H₅⁴⁺ as an irregular planar cluster: a lower bound from the local energy, built term by term

An electron moves around these fixed nuclei, with positions (x, y, z) in bohr:
  1: charge 1 at (−0.3, 0.9, 0)
  2: charge 1 at (−2.5, 0.8, 0)
  3: charge 1 at (1.9, 1.1, 0)
  4: charge 1 at (1.7, −0.9, 0)
  5: charge 1 at (−0.8, −1.8, 0)
E is the ground-state energy. In atomic units, without the constant repulsion between the nuclei, H = −∇²/2 + V, where V is the sum over the nuclei of −(charge)/(distance from the nucleus). Write Δ for ∇².
A variational calculation with many Gaussians gives E ≈ −2.2548 (computed). The task is to prove a lower bound without a basis set.

Terms that are alike share a coefficient, and are written as sums:
  Σ is over all the nuclei
  Σ_A is over nucleus 1
  Σ_B is over nucleus 2
  Σ_C is over nucleus 3
  Σ_D is over nucleus 4
  Σ_F is over nucleus 5
  Σ_K is over the pair (3, 4), 2.0 apart
  Σ_L is over the pair (1, 2), 2.2 apart
  Σ_M is over the pair (1, 3), 2.2 apart
  Σ_N is over the pair (4, 5), 2.7 apart
  Σ_T is over the triple (1, 3, 4)
  Σ_U is over the triple (1, 2, 5)
Inside a sum, a, b and d are the electron's distances from the first, second and third nucleus. So |∇a| = 1 and Δa = 2/a, and c = ∇a·∇b is the cosine of the angle between the directions to the two nuclei. Also r² = x² + y² + z².

The local energy of φ = exp(−S) is
  W = Hφ/φ = V + ΔS/2 − |∇S|²/2.
For any state ψ, integration by parts gives ⟨ψ|H − W|ψ⟩ = ∫|∇ψ − ψ∇φ/φ|²/2 ≥ 0, so E ≥ inf W (Barta's inequality). Here S must be finite inside the region. It may have cusps, but no kink across a surface, which would add a delta function to W. W is concave in the coefficients of S, so optimizing them is a convex problem with one constraint for each configuration, and only a few constraints are active. Adding a multiple of f to S changes W at the rate Δf/2 − ∇S·∇f. It can raise the best bound by at most its coefficient times the sum of these rates, weighted by the active constraints' Lagrange multipliers. Limits are for ε → 0⁺. Where W diverges, the constraint is that its leading coefficient is not negative, and the rates are those of that coefficient. The rates use the printed coefficients. Multipliers and optimized values are only computed. The multipliers add up to 1, apart from those where W diverges, and negligible ones are left out. “Proved” means that W ≥ the bound was verified for all configurations by interval arithmetic on boxes, with 1/r as a coordinate far away, and with each pole bounded through its coefficient. Proved bounds are rounded down, and the gaps and their percentages come from the bounds and E as printed.

Start with S = α Σ_A(a) + β Σ_B(a) + γ Σ_C(a) + δ Σ_D(a) + η Σ_F(a), a product of orbitals on all the nuclei. W's poles at the nuclei must not be negative, so α ≥ 1, β ≥ 1, γ ≥ 1, δ ≥ 1 and η ≥ 1. But far away all the ∇a are parallel, so |∇S|² tends to at least 25, and the best bound is only −25/2. S needs each cusp only near its own nucleus.

Each new term comes from a scan of simple ones, with additive constants sized from the variational calculation. Every candidate in turn is added, with all the coefficients roughly optimized, and one is picked by how close its bound comes to the computed E, with a penalty for a long formula. The other candidates shown are sampled afterwards, favouring those that gain, but leaving out any that beat it or nearly tie. Pairs of the candidates shown are tried too, though some may be skipped. A pair is kept only if it looks clearly better than those tried that include the term picked and have no tiny coefficient. The search also tries dropping a term that it added earlier. These tries are reported only when they are adopted.

Round 1. About 360 candidates are tried for a term ζf, including these:
  f = Σ_K(ln(a² + b²)), Δf = Σ_K(12/(a² + b²) − 4a²/(a² + b²)² − 4b²/(a² + b²)² − 8abc/(a² + b²)²).
  f = ln(Σ(exp(−a))), for which, with m for the sum, ∇m = Σ((−exp(−a))∇a), Δm = Σ((1 − 2/a) exp(−a)) and Δf = Δm/m − |∇m|²/m².
  f = Σ_L((a − b)²/(a + b)²), Δf = Σ_L(4(a − b)/(a(a + b)²) − 4(a − b)/(b(a + b)²) + 4(1 − c)/(a + b)² − 4(a − b)²/(a(a + b)³) − 4(a − b)²/(b(a + b)³) + 12(1 + c)(a − b)²/(a + b)⁴).
  f = Σ_N(a/(a + b)), Δf = Σ_N(2/(a(a + b)) − 2(2 + c)/(a + b)² − 2a/(b(a + b)²) + 4a(1 + c)/(a + b)³).
  f = Σ_L((a − b)⁴), Δf = Σ_L(8(a − b)³/a − 8(a − b)³/b + 24(1 − c)(a − b)²).
With all the coefficients optimized again:
  f | best ζ | bound
  Σ_K(ln(a² + b²)) | no gain (meaning under about 1% of what is left to gain)
  ln(Σ(exp(−a))) | −1.2 | −2.36
  Σ_L((a − b)²/(a + b)²) | −1.5 | −6.44
  Σ_N(a/(a + b)) | no gain
  Σ_L((a − b)⁴) | −0.016 | −7.46
Keep ln(Σ(exp(−a))), so that S = α Σ_A(a) + β Σ_B(a) + γ Σ_C(a) + δ Σ_D(a) + η Σ_F(a) + ζ ln(Σ(exp(−a))).
With ζ = −1.19, η = 0.05, δ = 0.12, γ = 0.09, β = 0.09 and α = 0.18, E ≥ −2.36 is proved, which leaves a gap of 0.11 to the computed E.
At the optimum, the active constraints are:
  (1) (−0.2, 0.17, 0.73), 1.0 from nucleus 1: multiplier 0.65
  (2) (−0.48, 1.44, 0), 0.57 from nucleus 1: multiplier 0.2
  (3) (2.1, −1.1, 0), 0.45 from nucleus 4: multiplier 0.09
  (4) (2.18, 1.18, 0), 0.29 from nucleus 3: multiplier 0.06

Round 2. About 320 candidates are tried for a term κf, including these:
  f = x/√(2 + r²), Δf = 3r²x/((2 + r²)²√(2 + r²)) − 5x/((2 + r²)√(2 + r²)).
  f = Σ_B(1/(2 + a²)), Δf = Σ_B(8a²/(2 + a²)³ − 6/(2 + a²)²).
  f = Σ_M(ln(a² + b²)), Δf = Σ_M(12/(a² + b²) − 4a²/(a² + b²)² − 4b²/(a² + b²)² − 8abc/(a² + b²)²).
  f = Σ_A(1/(5 + a²)), Δf = Σ_A(8a²/(5 + a²)³ − 6/(5 + a²)²).
  f = Σ_T(ln(a + b + d)).
  f = Σ_U(1/(a + b + d)).
  f = Σ_N(1/(2 + ab)), Δf = Σ_N(−2a/(b(2 + ab)²) − 2b/(a(2 + ab)²) − 2c/(2 + ab)² + 2a²/(2 + ab)³ + 2b²/(2 + ab)³ + 4abc/(2 + ab)³).
With all the coefficients optimized again:
  f | rates at (1), (2), (3), (4) | weighted sum | best κ | bound
  x/√(2 + r²) | 0.13, 0.17, −0.25, −0.27 | 0.080 | 0.067 | −2.354
  Σ_B(1/(2 + a²)) | 0.018, −0.0042, 0.023, 0.026 | 0.014 | 0.45 | −2.354
  Σ_M(ln(a² + b²)) | −0.073, −0.096, −0.78, −0.78 | −0.18 | −0.042 | −2.350
  Σ_A(1/(5 + a²)) | −0.016, −0.044, 0.043, 0.054 | −0.012 | −1.3 | −2.350
  Σ_T(ln(a + b + d)) | −0.010, −0.19, −0.30, −0.078 | −0.076 | −0.23 | −2.340
  Σ_U(1/(a + b + d)) | −0.0067, 0.027, 0.033, 0.033 | 0.0060 | 0.29 | −2.356
  Σ_N(1/(2 + ab)) | −0.0031, 0.051, 0.083, 0.059 | 0.019 | 0.066 | −2.356
Keep Σ_T(ln(a + b + d)), so that S = α Σ_A(a) + β Σ_B(a) + γ Σ_C(a) + δ Σ_D(a) + η Σ_F(a) + ζ ln(Σ(exp(−a))) + κ Σ_T(ln(a + b + d)).
With κ = −0.24, ζ = −1.18, η = 0.04, δ = 0.18, γ = 0.14, β = 0.09 and α = 0.226, E ≥ −2.343 is proved, which leaves a gap of 0.088.

Round 3. About 320 candidates are tried for a term νf, including these:
  f = Σ_K(b/(3 + a)), Δf = Σ_K(2/(b(3 + a)) − 2b/(a(3 + a)²) − 2c/(3 + a)² + 2b/(3 + a)³).
  f = Σ_A(ln(5 + a²)), Δf = Σ_A(6/(5 + a²) − 4a²/(5 + a²)²).
  f = Σ_A(√(2 + a²)), Δf = Σ_A(3/√(2 + a²) − a²/((2 + a²)√(2 + a²))).
  f = ln(Σ_A(exp(−a)) + Σ_B(exp(−a)) + Σ_C(exp(−a)) + Σ_D(exp(−a)) + 2 Σ_F(exp(−a))).
With all the coefficients optimized again:
  f | best ν | bound
  Σ_K(b/(3 + a)) | no gain
  Σ_A(ln(5 + a²)) | 0.28 | −2.328
  Σ_A(√(2 + a²)) | 0.20 | −2.331
  ln(Σ_A(exp(−a)) + Σ_B(exp(−a)) + Σ_C(exp(−a)) + Σ_D(exp(−a)) + 2 Σ_F(exp(−a))) | 0.20 | −2.339
Keep Σ_A(ln(5 + a²)), so that S = α Σ_A(a) + β Σ_B(a) + γ Σ_C(a) + δ Σ_D(a) + η Σ_F(a) + ζ ln(Σ(exp(−a))) + κ Σ_T(ln(a + b + d)) + ν Σ_A(ln(5 + a²)).
With ν = 0.3, κ = −0.27, ζ = −1.21, η = 0.06, δ = 0.16, γ = 0.12, β = 0.02 and α = 0.166, E ≥ −2.331 is proved, which leaves a gap of 0.076.

So far, S = 0.166 Σ_A(a) + 0.02 Σ_B(a) + 0.12 Σ_C(a) + 0.16 Σ_D(a) + 0.06 Σ_F(a) − 1.21 ln(Σ(exp(−a))) − 0.27 Σ_T(ln(a + b + d)) + 0.3 Σ_A(ln(5 + a²))
gives E ≥ −2.331. The gap is 3.4% of the binding energy, −E.

The search went further. Those steps are left out, as each gained little or was not proved, but they did lead to a better bound. The best one proved is E ≥ −2.303, which leaves a gap of 0.048, and comes from
  S = 0.04 Σ_A(a) − 0.04 Σ_B(a) + 0.023 Σ_C(a) + 0.113 Σ_D(a) + 0.11 Σ_F(a) − 1.42 ln(Σ(exp(−a))) − 0.13 Σ_T(ln(a + b + d)) + 0.5 Σ_A(ln(5 + a²)) + 0.07 ln(0.5 Σ_A(exp(−2a)) + Σ_B(exp(−2a)) + Σ_C(exp(−2a)) + Σ_D(exp(−2a)) + Σ_F(exp(−2a))) + 1.8 Σ_F(1/(5 + a²)) + 0.16 Σ_M(ln(5 + ab)).